Local-energy lower bounds in the M = 0⁻ sector of charges −1, −2, +2 with masses 6, 1, 12 in a plane

Particles 1, 2 and 3 have charges −1, −2, +2 and masses 6, 1, 12, and move in a continuous plane, with 1/r potentials. With ħ = 1,
H = p₁²/12 + p₂²/2 + p₃²/24 − 2/r₁ − 4/r₂ + 2/r₁₂,
where r₁ and r₂ are measured from particle 3 and p₃ = −p₁ − p₂.
The M = 0⁻ sector has angular momentum 0 and odd parity under reflection. It has no s orbitals, so its continuum starts at E∞ = −32/9, the 2p energy of the pair (1, 3), whose reduced mass is 4. Bound the bottom E₁ of its spectrum from below without knowing any higher level, with gaps relative to the binding energy B = E∞ − E₁.

Bounds and the final range are rounded outwards (lower ends down, upper ends up). Gaps come from the printed numbers.

Barta's inequality. Every function of the sector is A times a function of r₁, r₂, r₁₂, with A = x₁y₂ − y₁x₂. Take φ = N exp(−S) with N = A, which needn't be normalizable. Writing ψ = φf gives ⟨H⟩ = ∫ |φ|² Σᵢ|∇ᵢf|²/(2mᵢ) + ⟨Hφ/φ⟩, so E₁ is at least the infimum of the local energy Hφ/φ = V + Σᵢ(ΔᵢS − |∇ᵢS|² + 2∇ᵢS·∇ᵢN/N)/(2mᵢ), as the kinetic energy annihilates N. The poles of the potential V cancel if S's slope in each distance is exactly that pair's reduced mass times its attraction, divided by ½ (in a plane) plus the order of N's zero where that pair meets, here 4 × 2/1.5, (12/13) × 4/1.5 and −(6/7) × 2/1.5. That gives S₀ = (16/3)r₁ + (32/13)r₂ − (8/7)r₁₂ and, with θᵢ the angle at particle i,
Hφ/φ = −6224/819 + (64/63) cos θ₁ + (256/91) cos θ₂ − (128/117) cos θ₃.
This is least on a straight line, since a stationary triangle would need all three cosines' coefficients to share a strict sign. With particle 1, 2 or 3 in the middle it is −5648/819, −2864/273 or −2192/819, so E₁ ≥ −2864/273. Dropping the repulsion and p₃² gives −80/9, which is better. From above, 126 Hylleraas terms give E₁ ≤ −4.5185, which sets the scale B ≈ 0.9629.

Cubic corrections. Take S = S₀ + P/(ℓ² + r₁² + r₂²) with ℓ = 1, where the cubic P leaves those slopes unchanged wherever two particles meet. Hφ/φ is concave in P, so the best P solves a convex problem. Its terms were dropped one at a time, always the one least missed on a sample of triangles. The table admits them in the reverse order, and gives the best bound so far:
term added | E₁ ≥ | gap/B
r₁₂² | −2864/273 | 6.2
r₁(r₂² − r₁₂²) | −8.68 | 4.3
r₂³ | −7.51 | 3.1
r₁³ | −7.32 | 2.9
r₂(r₁² − r₁₂²) | −7.06 | 2.6
r₁₂³ | −6.72 | 2.3
[r₁r₂(r₁ + r₂ − r₁₂) + r₁₂(r₁² + r₂²)/2] | −6.02 | 1.6
r₁² | −6.01 | 1.5
r₂² | −5.81 | 1.3
r₁₂(r₁² − r₂²) | −5.8 | 1.3
With all the terms, ℓ = 0.3 gives −6.08, ℓ = 0.6 gives −5.9 and ℓ = 3 gives −6.26.

Certificates. Clearing denominators turns Hφ/φ − E into a polynomial of degree 11, and its Bernstein coefficients are checked to be nonnegative on boxes of size and shape that cover all triangles, however large. With P's coefficients rounded, which can cost a little,
P = 0.39r₁₂² − 0.91r₁(r₂² − r₁₂²) proves E₁ ≥ −8.69;
P = 0.97r₁₂² − r₁³ − r₂³ − 0.33r₁(r₂² − r₁₂²) − 0.47r₂(r₁² − r₁₂²) proves E₁ ≥ −7.12;
P = 1.2r₁² + 0.948r₂² + 0.568r₁₂² − 2.34r₁³ − 1.87r₂³ − 0.866r₁₂³ − 1.44r₁(r₂² − r₁₂²) − 1.49r₂(r₁² − r₁₂²) + 1.26[r₁r₂(r₁ + r₂ − r₁₂) + r₁₂(r₁² + r₂²)/2] proves E₁ ≥ −5.82. On a few triangles, the local energy of S₀ compares as follows with that for the last P, whose three parts use the unrounded slopes:
r₁, r₂, r₁₂ | Hφ/φ for S₀ | S's three slopes | V | terms linear in S | quadratic term | Hφ/φ
0.3, 0.6, 0.3 | −6.9 | 5.27, 1.90, −0.481 | −6.7 | 8.7 | −5.9 | −3.9
0.3, 0.6, 0.6 | −5.2 | 5.36, 2.05, −0.181 | −10.00 | 10.99 | −5.74 | −4.75
0.3, 0.6, 0.9 | −2.7 | 5.60, 2.35, −0.204 | −11.1 | 12.2 | −5.2 | −4.1
0.6, 0.3, 0.3 | −10.5 | 4.63, 2.39, −0.487 | −10.00 | 12.98 | −7.63 | −4.65
0.6, 0.9, 1.2 | −4.2 | 4.96, 1.56, 0.226 | −6.1 | 5.1 | −4.7 | −5.7
0.6, 3, 3 | −4.9 | 5.40, 0.384, 0.369 | −4.0 | 3.7 | −4.0 | −4.3
1.2, 1.5, 0.3 | −6.9 | 4.30, 1.19, −0.601 | 2.3 | −0.6 | −3.4 | −1.7
1.5, 0.6, 1.2 | −8.3 | 3.08, 2.32, 0.370 | −6.3 | 7.2 | −4.5 | −3.6

What holds the cubic bound down at ℓ = 1. The dual optimum (uncertified) is a distribution over the triangles where Hφ/φ is least. Each row merges nearby triangles and shows the heaviest:
weight | r₁, r₂, r₁₂
45% | 0.67, 0.87, 1.32
21% | ≈ 0, 0.800, 0.800 (flat)
11% | infinitely large, as 1.00 : 1.00 : ≈ 0 (flat)
8% | infinitely large, as 0.86 : 0.26 : 1.00
7% | infinitely large, as 1.00 : ≈ 0 : 1.00 (flat)
7% | 0.310, 0.310, ≈ 0 (flat)
1% | all others

Higher degrees. Take S = S₀ + P/(ℓ² + r₁² + r₂²)ⁿ, with P of degree 2n + 1 and ℓ from a coarse scan:
n | coefficients | ℓ | E₁ ≥ | gap/B | seconds
1 | 10 | 1 | −5.8 | 1.3 | 0.7
2 | 40 | 0.9 | −4.647 | 0.13 | 6
3 | 98 | 0.6 | −4.5361 | 0.018 | 40
So −4.5361 ≤ E₁ ≤ −4.5185. The binding energy lies between 0.9629 and 0.9806.